The curvature of the energy in N for the Bose–Hubbard model on a wheel with five spokes

The bonds ⟨ij⟩ are 1–2, 1–5, 1–6, 2–3, 2–6, 3–4, 3–6, 4–5, 4–6, 5–6. N bosons have H = −Σ t(bᵢ†bⱼ + bⱼ†bᵢ) + Σ U nᵢ(nᵢ − 1)/2. With E(N) the lowest eigenvalue, is G = E(N + 1) + E(N − 1) − 2E(N) positive?
  (a) N = 2; t = 1; U = 6
  (b) N = 2; t = 1; U = 2

Bounds are rounded outwards (lower ones down, upper ones up). Percentages come from the rounded numbers as printed.

(a) Take N = 1. Use the symmetric wavefunction ψ of the N positions, labelled by the sites' occupations. A hop from a site with n bosons then carries a factor n. No off-diagonal element is positive, so by Perron–Frobenius some ground state is nonnegative and has every symmetry. Up to the site permutations (1 2 3 4 5) and (1 2)(3 5), the amplitudes (with their weights) are ψ₁ on 100000 (5), ψ₂ on 000001 (1). The weight w counts the configurations that share an amplitude, times N!/Π nᵢ!. H is symmetric for the squared norm Σ wψ², and ⟨H⟩ = Σ wψ(Hψ)/Σ wψ². On the amplitudes, H acts as
  (Hψ)₁ = −2ψ₁ − ψ₂
  (Hψ)₂ = −5ψ₁
For any positive ψ, the lowest level is a weighted average of the entry-by-entry ratios Hψ/ψ, as the overlap of ψ with that nonnegative ground state shows. So the least ratio is a lower bound (Barta), while ⟨H⟩ is an upper bound. ψ = (20, 29) gives Hψ = (−69, −100), with ratios of about −3.45, −3.45. The least gives E(1) ≥ −3.45, and ⟨H⟩ = (−6900 − 2900)/(2000 + 841) = −9800/2841 ≤ −3.4494.

Take N = 2. The amplitudes (with their weights) are ψ₁ on 200000 (5), ψ₂ on 110000 (10), ψ₃ on 101000 (10), ψ₄ on 100001 (10), ψ₅ on 000002 (1). Now
  (Hψ)₁ = 6ψ₁ − 4ψ₂ − 2ψ₄
  (Hψ)₂ = −2ψ₁ − 2ψ₃ − 2ψ₄
  (Hψ)₃ = −2ψ₂ − 2ψ₃ − 2ψ₄
  (Hψ)₄ = −ψ₁ − 2ψ₂ − 2ψ₃ − 2ψ₄ − ψ₅
  (Hψ)₅ = −10ψ₄ + 6ψ₅
ψ = (15, 27, 31, 38, 31) gives Hψ = (−94, −168, −192, −238, −194), with ratios of about −6.27, −6.22, −6.19, −6.26, −6.26. The least gives E(2) ≥ −94/15 ≥ −6.2667, and ⟨H⟩ = (−7050 − 45360 − 59520 − 90440 − 6014)/(1125 + 7290 + 9610 + 14440 + 961) ≤ −6.2341.

Take N = 3. The amplitudes (with their weights) are ψ₁ on 300000 (5), ψ₂ on 210000 (30), ψ₃ on 201000 (30), ψ₄ on 200001 (15), ψ₅ on 111000 (30), ψ₆ on 110100 (30), ψ₇ on 110001 (30), ψ₈ on 101001 (30), ψ₉ on 100002 (15), ψ₁₀ on 000003 (1). Now
  (Hψ)₁ = 18ψ₁ − 6ψ₂ − 3ψ₄
  (Hψ)₂ = −ψ₁ + 4ψ₂ − ψ₃ − ψ₄ − 2ψ₅ − 2ψ₇
  (Hψ)₃ = −ψ₂ + 5ψ₃ − ψ₄ − 2ψ₅ − 2ψ₆ − 2ψ₈
  (Hψ)₄ = −ψ₁ − 2ψ₂ − 2ψ₃ + 6ψ₄ − 4ψ₇ − 2ψ₉
  (Hψ)₅ = −2ψ₂ − 2ψ₃ − 2ψ₆ − 2ψ₇ − ψ₈
  (Hψ)₆ = −2ψ₃ − 2ψ₅ − 2ψ₆ − ψ₇ − 2ψ₈
  (Hψ)₇ = −2ψ₂ − 2ψ₄ − 2ψ₅ − ψ₆ − 2ψ₈ − 2ψ₉
  (Hψ)₈ = −2ψ₃ − ψ₅ − 2ψ₆ − 2ψ₇ − 2ψ₈ − 2ψ₉
  (Hψ)₉ = −2ψ₄ − 4ψ₇ − 4ψ₈ + 4ψ₉ − ψ₁₀
  (Hψ)₁₀ = −15ψ₉ + 18ψ₁₀
ψ = (5, 11, 14, 15, 23, 26, 28, 32, 23, 14) gives Hψ = (−21, −92, −118, −123, −190, −218, −234, −269, −192, −93), with ratios of about −4.2, −8.36, −8.43, −8.2, −8.26, −8.38, −8.36, −8.41, −8.35, −6.64. The least gives E(3) ≥ −59/7 ≥ −8.4286, and ⟨H⟩ = (−525 − 30360 − 49560 − 27675 − 131100 − 170040 − 196560 − 258240 − 66240 − 1302)/(125 + 3630 + 5880 + 3375 + 15870 + 20280 + 23520 + 30720 + 7935 + 196) ≤ −8.3528.

Hence G ≥ −8.4286 − 3.45 − 2·(−6.2341) = 0.5896 and G ≤ −8.3528 − 3.4494 − 2·(−6.2667) = 0.7312, a range of 21% of the uncertified numerical value 0.665. So G > 0, and at any chemical potential μ strictly between −2.7841 and −2.1945, E − μN is lower at N = 2 than at 1 or 3.

(b) Take N = 1. Up to the site permutations (1 2 3 4 5) and (1 2)(3 5), the amplitudes (with their weights) are ψ₁ on 100000 (5), ψ₂ on 000001 (1). Now
  (Hψ)₁ = −2ψ₁ − ψ₂
  (Hψ)₂ = −5ψ₁
ψ = (20, 29) gives Hψ = (−69, −100), with ratios of about −3.45, −3.45. The least gives E(1) ≥ −3.45, and ⟨H⟩ = (−6900 − 2900)/(2000 + 841) = −9800/2841 ≤ −3.4494.

Take N = 2. The amplitudes (with their weights) are ψ₁ on 200000 (5), ψ₂ on 110000 (10), ψ₃ on 101000 (10), ψ₄ on 100001 (10), ψ₅ on 000002 (1). Now
  (Hψ)₁ = 2ψ₁ − 4ψ₂ − 2ψ₄
  (Hψ)₂ = −2ψ₁ − 2ψ₃ − 2ψ₄
  (Hψ)₃ = −2ψ₂ − 2ψ₃ − 2ψ₄
  (Hψ)₄ = −ψ₁ − 2ψ₂ − 2ψ₃ − 2ψ₄ − ψ₅
  (Hψ)₅ = −10ψ₄ + 2ψ₅
ψ = (13, 16, 17, 23, 27) gives Hψ = (−84, −106, −112, −152, −176), with ratios of about −6.46, −6.625, −6.59, −6.61, −6.52. The least gives E(2) ≥ −53/8 = −6.625, and ⟨H⟩ = (−5460 − 16960 − 19040 − 34960 − 4752)/(845 + 2560 + 2890 + 5290 + 729) ≤ −6.5918.

Take N = 3. The amplitudes (with their weights) are ψ₁ on 300000 (5), ψ₂ on 210000 (30), ψ₃ on 201000 (30), ψ₄ on 200001 (15), ψ₅ on 111000 (30), ψ₆ on 110100 (30), ψ₇ on 110001 (30), ψ₈ on 101001 (30), ψ₉ on 100002 (15), ψ₁₀ on 000003 (1). Now
  (Hψ)₁ = 6ψ₁ − 6ψ₂ − 3ψ₄
  (Hψ)₂ = −ψ₁ − ψ₃ − ψ₄ − 2ψ₅ − 2ψ₇
  (Hψ)₃ = −ψ₂ + ψ₃ − ψ₄ − 2ψ₅ − 2ψ₆ − 2ψ₈
  (Hψ)₄ = −ψ₁ − 2ψ₂ − 2ψ₃ + 2ψ₄ − 4ψ₇ − 2ψ₉
  (Hψ)₅ = −2ψ₂ − 2ψ₃ − 2ψ₆ − 2ψ₇ − ψ₈
  (Hψ)₆ = −2ψ₃ − 2ψ₅ − 2ψ₆ − ψ₇ − 2ψ₈
  (Hψ)₇ = −2ψ₂ − 2ψ₄ − 2ψ₅ − ψ₆ − 2ψ₈ − 2ψ₉
  (Hψ)₈ = −2ψ₃ − ψ₅ − 2ψ₆ − 2ψ₇ − 2ψ₈ − 2ψ₉
  (Hψ)₉ = −2ψ₄ − 4ψ₇ − 4ψ₈ − ψ₁₀
  (Hψ)₁₀ = −15ψ₉ + 6ψ₁₀
ψ = (12, 18, 20, 26, 24, 25, 32, 34, 37, 36) gives Hψ = (−114, −170, −190, −238, −224, −238, −303, −320, −352, −339), with ratios of about −9.5, −9.44, −9.5, −9.15, −9.33, −9.52, −9.47, −9.41, −9.51, −9.42. The least gives E(3) ≥ −9.52, and ⟨H⟩ = (−6840 − 91800 − 114000 − 92820 − 161280 − 178500 − 290880 − 326400 − 195360 − 12204)/(720 + 9720 + 12000 + 10140 + 17280 + 18750 + 30720 + 34680 + 20535 + 1296) ≤ −9.4332.

Hence G ≥ −9.52 − 3.45 − 2·(−6.5918) = 0.2136 and G ≤ −9.4332 − 3.4494 − 2·(−6.625) = 0.3674, a range of 51% of the numerical value 0.301. So G > 0, and at any chemical potential μ strictly between −3.1418 and −2.9282, E − μN is lower at N = 2 than at 1 or 3.